A Delsarte–Yudin test of the axes through a cyclic code of length 8 and dimension 6 over GF(3) as a ground state of exp(−2r²) on ℝP¹⁵

N = 729 undirected axes in ℝ¹⁶ act as classical particles. Two at an angle θ have the distance r = sin θ. The energy E sums exp(−2r²) over all 265356 pairs, and E₀ is its minimum. The candidate is the axes through the sequences of length 8 over GF(3) that obey the linear recurrence with characteristic polynomial z⁶ + 2z⁵ + 2z⁴ + 2z² + z + 1, with each symbol replaced by a vertex of an equilateral triangle centred at 0 and the whole vector normalized.

Bounds are rounded outwards (lower ones down, upper ones up). Unlike other decimals, differences from a bound (also as percentages) use its printed value, and shares of the slack are rounded so that they add up.

Words that differ in w places have the inner product 1 − (3/16)w. The code is linear, and listing it gives each word's partners as 8 at w = 2, 64 at w = 3, 120 at w = 4, 176 at w = 5, 232 at w = 6, 96 at w = 7, 32 at w = 8. For axes these inner products are squared.

With t = cos²θ, a pair has f(t) = exp(2t − 2). The zonal polynomials of ℝP¹⁵ are P₁ = (16t − 1)/15, P₂ = (120t² − 36t + 1)/85, P₃ = (704t³ − 440t² + 60t − 1)/323, … Decimals are calculated from unrounded values, and then rounded.
t | partners n | f | P₁ | P₂ | P₃
1/256 | 176 | 0.136397 | −1/16 | 83/8192 | −0.0023910
1/64 | 232 | 0.139631 | −1/20 | 239/43520 | −685/1323008
1/16 | 120 | 0.153355 | 0 | −5/544 | 77/20672
25/256 | 96 | 0.164526 | 3/80 | −11233/696320 | 0.0040832
49/256 | 64 | 0.198456 | 11/80 | −12241/696320 | −0.0021637
1/4 | 32 | 0.22313 | 1/5 | −1/170 | −5/646
25/64 | 8 | 0.295599 | 7/20 | 2687/43520 | −0.0084814
So E/N = ½ Σ n f = 56.402. The candidate's structure factors S_k = 1 + Σ n P_k are S₁ = 0, S₂ = 5103/8704, S₃ = 0.84402, so it's a 1-design. Any configuration's S_k are sums of squares, and for h = Σ c_k P_k,
2E/N = 729c₀ − h(1) + Σ n (f − h) + Σ_(k≥1) c_k S_k.
A bound needs h ≤ f and c₁, c₂, … ≥ 0.

In an ideal 2-design, the 728 partners would have Σt = 713/16, Σt² = 211/32. Radau quadrature puts them at 0 and the root of 1426t − 211, that is at 0, 0.148, with weights 426.83, 301.17. Let h touch f nearby. The divided differences of f at 0, 1/7, 1/7 are
order 0: 0.135335, 0.180092, 0.180092
order 1: 0.313299, 0.360185
order 2: 0.328198
Newton's products expand as
t = 1/16 + (15/16) P₁
t(t − 1/7) = 1/672 + (33/224) P₁ + (17/24) P₂
So h = 0.155405 + 0.342069 P₁ + 0.232474 P₂. The slack f − h = t(t − 1/7)² f⁽³⁾(ξ)/6 is nonnegative, like every derivative of f. Hence E₀/N ≥ (729c₀ − h(1))/2 ≈ (729 × 0.155405 − 0.72995)/2, and
56.280 ≤ E₀/N ≤ 56.402.

These bounds differ by 0.122, which is 49% of the 0.247 saved over random positions. Of the slack, 1.2% comes from t = 1/256, 5.1% from t = 1/64, 4.3% from t = 1/16, 1.7% from t = 25/256, 2.7% from t = 49/256, 8.9% from t = 1/4, 20.1% from t = 25/64 and 56.0% from S₂.

Lower degrees give 55.67 (degree 1, contacts at 0.061).